Temple and Lehmann bounds for a string-breaking potential for bottom–charm mesons in the p wave

In the continuum in three dimensions, H = −0.4∇² + V(r), in GeV and GeV⁻¹, for a reduced mass of 1.25, with V(r) = −0.5/r + 4(1 − e^(−0.05r)). Bound the lowest level E with ℓ = 1, using N-term polynomials in r times r² e^(−0.9r) or in r² times r² e^(−0.175r²) as reduced radial functions. Errors are relative to the binding energy below V(∞) = 4.

Bounds are rounded outwards (lower ones down, upper ones up), and Temple's parameter ρ is rounded down. Errors and the gap come from the printed numbers.

Temple's bound, E ≥ ⟨H⟩ − σ²/(ρ − ⟨H⟩) with σ² = ⟨H²⟩ − ⟨H⟩², follows from (H − E)(H − ρ) ≥ 0. It needs a ρ above ⟨H⟩ and no higher than the rest of this sector's spectrum. Interval arithmetic shows V + 0.8/r² ≥ 1.373 + 0.0160704/sinh²(0.2r) − 1.3531856 sech²(0.2r). That Pöschl–Teller potential, a constant plus 0.4[α²s(s − 1)/sinh²(αr) − α²b(b + 1) sech²(αr)] with α = 0.2, s = 1.62 and b = 8.71, adds 0.4[−α²(b − s − 2n)²] to that constant for n nodes. It therefore has its second level at 1.373 + 0.4[−(0.2·5.09)²] ≈ 0.9585, so take ρ = 0.95. For reference, node counting gives 0.59397569 < E < 0.59397570. The tables give the N-term Ritz upper bound, that state's variance and Temple bound, and Lehmann's lower bound. Brackets give errors from the middle of the node count's interval.

For u = r² e^(−0.9r), Hu/u = 0.94/r + 3.676 − 4e^(−0.05r). ⟨1/r⟩ = 9/20 = 0.45 and ⟨e^(−0.05r)⟩ = 60466176/69343957 ≈ 0.8719747, so ⟨H⟩ ≈ 0.611101. The square is 0.8836/r² + 6.91088/r + 13.512976 − 7.52e^(−0.05r)/r − 29.408e^(−0.05r) + 16e^(−0.1r), so ⟨H²⟩ ≈ 0.23857200 + 3.10989600 + 13.51297600 − 3.03272800 − 25.64303193 + 12.20996737 ≈ 0.3956514 and σ² ≈ 0.022207. Temple subtracts 0.022207/0.33890 ≈ 0.06553.
With u normalized and ru added, the matrices of 1, H and H² are S ≈ [[1, 2.77778], [2.77778, 9.25926]], H ≈ [[0.611101, 1.72436], [1.72436, 6.47489]] and G ≈ [[0.395651, 1.08153], [1.08153, 4.872]]. From the unrounded entries, Ritz's equation is λ² − 1.65465λ + 0.637247 ≈ 0. Lehmann's bound, the best Temple bound in the span, is the root below ρ of det(G − ρH − λ(H − ρS)), here λ² − 3.12907λ + 1.47646 ≈ 0.
N | Ritz | its σ² | its Temple bound | Lehmann
1 | 0.6112 (0.51%) | 0.0222 | 0.545 (1.4%) | 0.545 (1.4%)
2 | 0.6101 (0.47%) | 0.0270 | 0.530 (1.9%) | 0.578 (0.47%)
3 | 0.5975 (0.10%) | 0.00396 | 0.5862 (0.23%) | 0.5923 (0.049%)
4 | 0.59424 (0.0078%) | 0.000986 | 0.5914 (0.076%) | 0.5929 (0.032%)
6 | 0.594053 (0.0023%) | 0.000231 | 0.59340 (0.017%) | 0.59377 (0.0060%)
8 | 0.5939780 (0.000068%) | 0.0000222 | 0.593915 (0.0018%) | 0.593953 (0.00067%)
At N = 8 (0.2 s), the Ritz state's innermost 1% of probability carries 80% of σ², and its outermost 1% carries 3%. The node count's ρ = 0.975 would take Lehmann's bound to 0.5939671 (0.00025%).

For u = r² e^(−0.175r²), Hu/u = −0.5/r + 4.7 − 0.049r² − 4e^(−0.05r). ⟨1/r⟩ = 2√35/(15√π) ≈ 0.4450387, ⟨r²⟩ = 50/7 ≈ 7.142857 and ⟨e^(−0.05r)⟩ ≈ 0.8813385, so ⟨H⟩ ≈ 0.602127. The square is 0.25/r² − 4.7/r + 22.09 + 0.049r − 0.4606r² + 0.002401r⁴ + 4e^(−0.05r)/r − 37.6e^(−0.05r) + 0.392r²e^(−0.05r) + 16e^(−0.1r), so ⟨H²⟩ ≈ 0.058333 − 2.091682 + 22.090000 + 0.124611 − 3.290000 + 0.171500 + 1.592297 − 33.138327 + 2.405819 + 12.448824 ≈ 0.371375 and σ² ≈ 0.008818. Temple subtracts 0.008818/0.3479 ≈ 0.02535.
Adding r²u gives S ≈ [[1, 7.14286], [7.14286, 71.4286]], H ≈ [[0.602127, 4.25072], [4.25072, 51.0436]] and G ≈ [[0.371375, 2.56867], [2.56867, 39.9878]]. From the unrounded entries, Ritz's equation is λ² − 1.63307λ + 0.620637 ≈ 0. Lehmann's is λ² − 1.93807λ + 0.785256 ≈ 0.
N | Ritz | its σ² | its Temple bound | Lehmann
1 | 0.6022 (0.24%) | 0.00882 | 0.576 (0.53%) | 0.576 (0.53%)
2 | 0.6019 (0.23%) | 0.00868 | 0.576 (0.53%) | 0.576 (0.53%)
3 | 0.5953 (0.039%) | 0.00340 | 0.5857 (0.24%) | 0.5877 (0.18%)
4 | 0.5951 (0.033%) | 0.00303 | 0.5865 (0.22%) | 0.5877 (0.18%)
6 | 0.59435 (0.011%) | 0.00171 | 0.5895 (0.13%) | 0.5903 (0.11%)
8 | 0.59416 (0.0054%) | 0.00115 | 0.5909 (0.090%) | 0.5914 (0.076%)
At N = 8 (1.9 s), the Ritz state's innermost 1% of probability carries 72% of σ², and its outermost 1% carries 3%.

With ρ = 0.95, the tables give at best 0.593953 ≤ E ≤ 0.5939780, a gap of 0.00073%.